Low levels of a sum of two powers, bounded by tangent power laws

In the continuum in three dimensions, H = −∇² + V(r) (ħ = 1, mass ½), with V(r) = r³ + 0.2√r. A level (n,ℓ) has n radial nodes and angular momentum ℓ. Bound (0,0), (0,1), (1,0), (0,2), (0,3), (2,0), (1,2), (0,4) and (2,1), with errors relative to each level's kinetic energy.

Bounds are rounded outwards (lower ones down, upper ones up). Errors and gaps come from the printed numbers.

Here V′ = 0.1/√r + 3r² is positive, and V″ = 6r − 0.05/r^(3/2). If V is a convex function of h(r), each tangent c + a h lies below V and bounds every level from below, by min–max. Concavity gives upper bounds. Any contact radius t is valid. The tables round the best t, and give the tangent's a and c, the level in the potential a h, and the bound that results. Errors are measured from the middle of the node count's intervals, in the last table.

For h = −1/r, rV″ + 2V′ = 0.15/√r + 12r² is positive, so V is convex in h. Then a = 0.1t^(3/2) + 3t⁴ and c = 0.3√t + 4t³. The Coulomb levels give E ≥ c − 0.25a²/N², with N = n + ℓ + 1. This is best where t³V′ = 0.1t^(5/2) + 3t⁵ equals 2N².
level | N | t | a | c | level of a h | lower | error
(0,0) | 1 | 0.91 | 2.144 | 3.300 | −1.149 | 2.15 | 71%
(0,1) | 2 | 1.21 | 6.564 | 7.416 | −2.693 | 4.72 | 45%
(1,0) | 2 | 1.21 | 6.564 | 7.416 | −2.693 | 4.72 | 87%
(0,2) | 3 | 1.43 | 12.71585 | 12.056 | −4.491 | 7.56 | 33%
(0,3) | 4 | 1.6 | 19.863 | 16.763 | −6.165 | 10.59 | 26%
(2,0) | 3 | 1.43 | 12.71585 | 12.056 | −4.491 | 7.56 | 92%
(1,2) | 4 | 1.6 | 19.863 | 16.763 | −6.165 | 10.59 | 59%
(0,4) | 5 | 1.75 | 28.3682 | 21.834 | −8.048 | 13.78 | 22%
(2,1) | 4 | 1.6 | 19.863 | 16.763 | −6.165 | 10.5 | 81%

For h = √r, rV″ + V′/2 = 7.5r² is positive, so V is convex in h. Then a = 0.2 + 6t^(5/2) and c = −5t³. By scaling, E ≥ c + ε a^(4/5), where ε is a node-count bound for −∇² + √r.
level | ε | t | a | c | level of a h | lower | error
(0,0) | 1.8333 | 1.02 | 6.505 | −5.306 | 8.200 | 2.89 | 36%
(0,1) | 2.3004 | 1.28 | 11.322 | −10.486 | 16.030 | 5.54 | 23%
(1,0) | 2.5506 | 1.42 | 14.617 | −14.316 | 21.804 | 7.48 | 39%
(0,2) | 2.6575 | 1.48 | 16.188 | −16.209 | 24.651 | 8.44 | 17%
(0,3) | 2.9544 | 1.65 | 21.1827 | −22.461 | 33.982 | 11.52 | 14%
(2,0) | 3.0511 | 1.7 | 22.809 | −24.565 | 37.234 | 12.66 | 40%
(1,2) | 3.1203 | 1.74 | 24.162 | −26.340 | 39.875 | 13.53 | 29%
(0,4) | 3.2123 | 1.79 | 25.9208 | −28.677 | 43.424 | 14.74 | 11%
(2,1) | 3.2858 | 1.83 | 27.38 | −30.64 | 46.41 | 15.7 | 37%

For h = r³, rV″ − 2V′ = −0.25/√r is negative, so V is concave in h. Then a = 1/(30t^(5/2)) + 1 and c = √t/6. By scaling, E ≤ c + ε a^(2/5), where ε is a node-count bound for −∇² + r³.
level | ε | t | a | c | level of a h | upper | error
(0,0) | 3.4506 | 1.11 | 1.0257 | 0.1756 | 3.4858 | 3.662 | 0.92%
(0,1) | 6.1919 | 1.35 | 1.01574 | 0.1936 | 6.2307 | 6.425 | 0.36%
(1,0) | 9.5221 | 1.56 | 1.01097 | 0.2082 | 9.5637 | 9.772 | 0.52%
(0,2) | 9.1491 | 1.54 | 1.011326 | 0.20683 | 9.19041 | 9.3973 | 0.18%
(0,3) | 12.274 | 1.7 | 1.008846 | 0.21731 | 12.31732 | 12.5347 | 0.12%
(2,0) | 16.37 | 1.87 | 1.00697 | 0.2279 | 16.4155 | 16.644 | 0.36%
(1,2) | 16.098 | 1.86 | 1.00706 | 0.2273 | 16.1434 | 16.371 | 0.23%
(0,4) | 15.536 | 1.84 | 1.007258 | 0.22608 | 15.58101 | 15.8071 | 0.075%
(2,1) | 19.918 | 1.99 | 1.00597 | 0.2351 | 19.9655 | 20.201 | 0.26%

A validated node count gives the true levels. They are shown with the gap between the best bounds above, the uncertified kinetic energy and mean radius, and the local power 1 + rV″/V′ there:
level | E between | envelope gap | ⟨T⟩ | ⟨r⟩ | power
(0,0) | 3.6427 and 3.6428 | 37% | 2.09 | 0.963 | 2.91
(0,1) | 6.4116 and 6.4117 | 24% | 3.74 | 1.24 | 2.95
(1,0) | 9.7423 and 9.7424 | 40% | 5.74 | 1.31 | 2.96
(0,2) | 9.38744 and 9.38745 | 17% | 5.51 | 1.44 | 2.97
(0,3) | 12.52613 and 12.52614 | 14% | 7.39 | 1.62 | 2.98
(2,0) | 16.6089 and 16.6090 | 40% | 9.85 | 1.56 | 2.97
(1,2) | 16.3491 and 16.3492 | 29% | 9.68 | 1.65 | 2.98
(0,4) | 15.80012 and 15.80013 | 11% | 9.35 | 1.76 | 2.98
(2,1) | 20.1696 and 20.1697 | 38% | 12.0 | 1.70 | 2.98

Of the eight steps between these levels in order of energy, the envelopes prove (0,0) < (0,1), (0,1) < (0,2), (1,0) < (0,3) and (0,3) < (0,4). Convexity in −1/r itself (Baumgartner–Grosse–Martin) puts (1,0) above (0,1), (1,2) above (0,3) and (2,1) above (1,2), in fact by 3.3, 3.8 and 3.8.